Consistent marginals for the spin-1 XXZ two-sublattice chain with a staggered field along x

Each cell n ∈ ℤ has spins aₙ and bₙ of length 1 (ħ = 1), and

H = Σₙ [aˣₙbˣₙ + aʸₙbʸₙ + bˣₙaˣₙ₊₁ + bʸₙaʸₙ₊₁ + 0.5 (aᶻₙbᶻₙ + bᶻₙaᶻₙ₊₁ + aˣₙ) − 0.5 bˣₙ].

Bound the ground-state energy per cell, e, by requiring a cluster's density matrix to look translation invariant.

Gaps and percentages come from the printed, rounded numbers, unless stated otherwise.

On the consecutive sites a₁, b₁, a₂, b₂ (written a₁…b₂), sharing each term equally among its copies gives

K = (1/2) (aˣ₁bˣ₁ + aʸ₁bʸ₁ + aˣ₂bˣ₂ + aʸ₂bʸ₂ + bᶻ₁aᶻ₂) + bˣ₁aˣ₂ + bʸ₁aʸ₂ + (1/4) (aᶻ₁bᶻ₁ + aᶻ₂bᶻ₂ + aˣ₁ + aˣ₂) − (1/4) (bˣ₁ + bˣ₂),

whose translates add up to H. The lowest of the 81 levels of K is −3.38693. So e ≥ −3.3870 (bounds are verified and rounded outwards). Averaged over translations, the true state has the same reduced density matrix (marginal) on a₁b₁ and a₂b₂, and minimizing ⟨K⟩ under that condition raises the bound to −3.3173. To see what matters, each row below requires one more operator to have the same mean on all its copies in the cluster. Each was picked for its gain and simplicity, from up to 13 tried at that step.

operator | copies' means in the previous optimal density matrix | e ≥ | part of the full gain so far | lost if only this row is dropped (from unrounded values)
aˣₙ | −0.95, −0.85 | −3.3605 | 38% | 56%
bˣₙ | 0.84, 0.96 | −3.3214 | 94% | 56%
(aᶻₙ)² | 0.453, 0.521 | −3.3192 | 97% | 3%
(bᶻₙ)² | 0.523, 0.464 | −3.3175 | 99.7% | 3%

The multipliers of these conditions add terms that cancel between translates. Rounded, they give the certificate

K′ = 0.5 (aˣ₁bˣ₁ + aʸ₁bʸ₁) + 0.5 (aˣ₂bˣ₂ + aʸ₂bʸ₂) + bˣ₁aˣ₂ + bʸ₁aʸ₂ + 0.25 aᶻ₁bᶻ₁ + 0.25 aᶻ₂bᶻ₂ + 0.5 bᶻ₁aᶻ₂ − 0.3 aˣ₁ + 0.8 aˣ₂ − 0.8 bˣ₁ + 0.3 bˣ₂ − 0.1 (aᶻ₁)² + 0.1 (aᶻ₂)² + 0.1 (bᶻ₁)² − 0.1 (bᶻ₂)².

The lowest of the 81 levels of K′ is −3.31965. So e ≥ −3.3197. The last row's −3.3175 uses the multipliers before rounding, and the full −3.3173 uses all the conditions, in separate certificates.

Matrix-product states of bond dimension χ give e ≤ −3.287 (χ = 2), −3.2951 (χ = 4) and −3.2957 (χ = 8 to 32). The best product state found has −3.0000, so the correlation energy is about 0.2957. The table's three lower bounds impose no condition, equal means for the terms of H, and equal marginals. The gap from the third to −3.2957 is given relative to the correlation energy.

best cluster tried of each length | states | no condition | terms of H | marginals | gap | time
a₁b₁a₂ | 27 | −3.430 | −3.430 | −3.430 | 45% | 0.3 s
a₁…b₂ | 81 | −3.3870 | −3.3214 | −3.3173 | 7.3% | 0.06 s
a₁…a₃ | 243 | −3.364 | −3.3026 | −3.3021 | 2.2% | 1 s

Hence −3.3021 ≤ e ≤ −3.2957. The lower bound comes from the marginals on a₁…a₃, by a separate certificate that is not printed. On a₁…a₃, operators outside H close 7% of the gap left at −3.3026.

uncertified mean | optimum on 4 spins | on 5 | trial state
aˣₙbˣₙ + aʸₙbʸₙ | −1.115 | −1.107 | −1.099
bˣₙaˣₙ₊₁ + bʸₙaʸₙ₊₁ | −1.115 | −1.107 | −1.099
aᶻₙbᶻₙ | −0.196 | −0.183 | −0.183
bᶻₙaᶻₙ₊₁ | −0.196 | −0.183 | −0.183
aˣₙ | −0.891 | −0.906 | −0.914
bˣₙ | 0.891 | 0.905 | 0.914
(aᶻₙ)² | 0.517 | 0.514 | 0.516
(bᶻₙ)² | 0.517 | 0.515 | 0.516

The optimum has entropy under 0.01 bits on a₁…b₂ but 0.59 on a₁b₁, a drop that no translation-invariant state can have. On a₁…a₃ the drop is 0.54 bits.

With coefficient g on O = −aˣₙ + bˣₙ, equal marginals within a₁…a₃ and freshly optimized trial states with χ ≤ 16 give:

g | e ≥ | e ≤ | product state | gap | ⟨O⟩ at the optimum | in the trial state
−0.25 | −2.863 | −2.848 | −2.500 | 4.3% | 1.684 | 1.739
−0.5 | −3.3021 | −3.2957 | −3.0000 | 2.2% | 1.811 | 1.828
−0.75 | −3.7623 | −3.7587 | −3.5000 | 1.4% | 1.865 | 1.873
−1 | −4.2329 | −4.2307 | −4.0000 | 0.95% | 1.897 | 1.901
−1.5 | −5.19126 | −5.19032 | −5.00000 | 0.49% | 1.933 | 1.934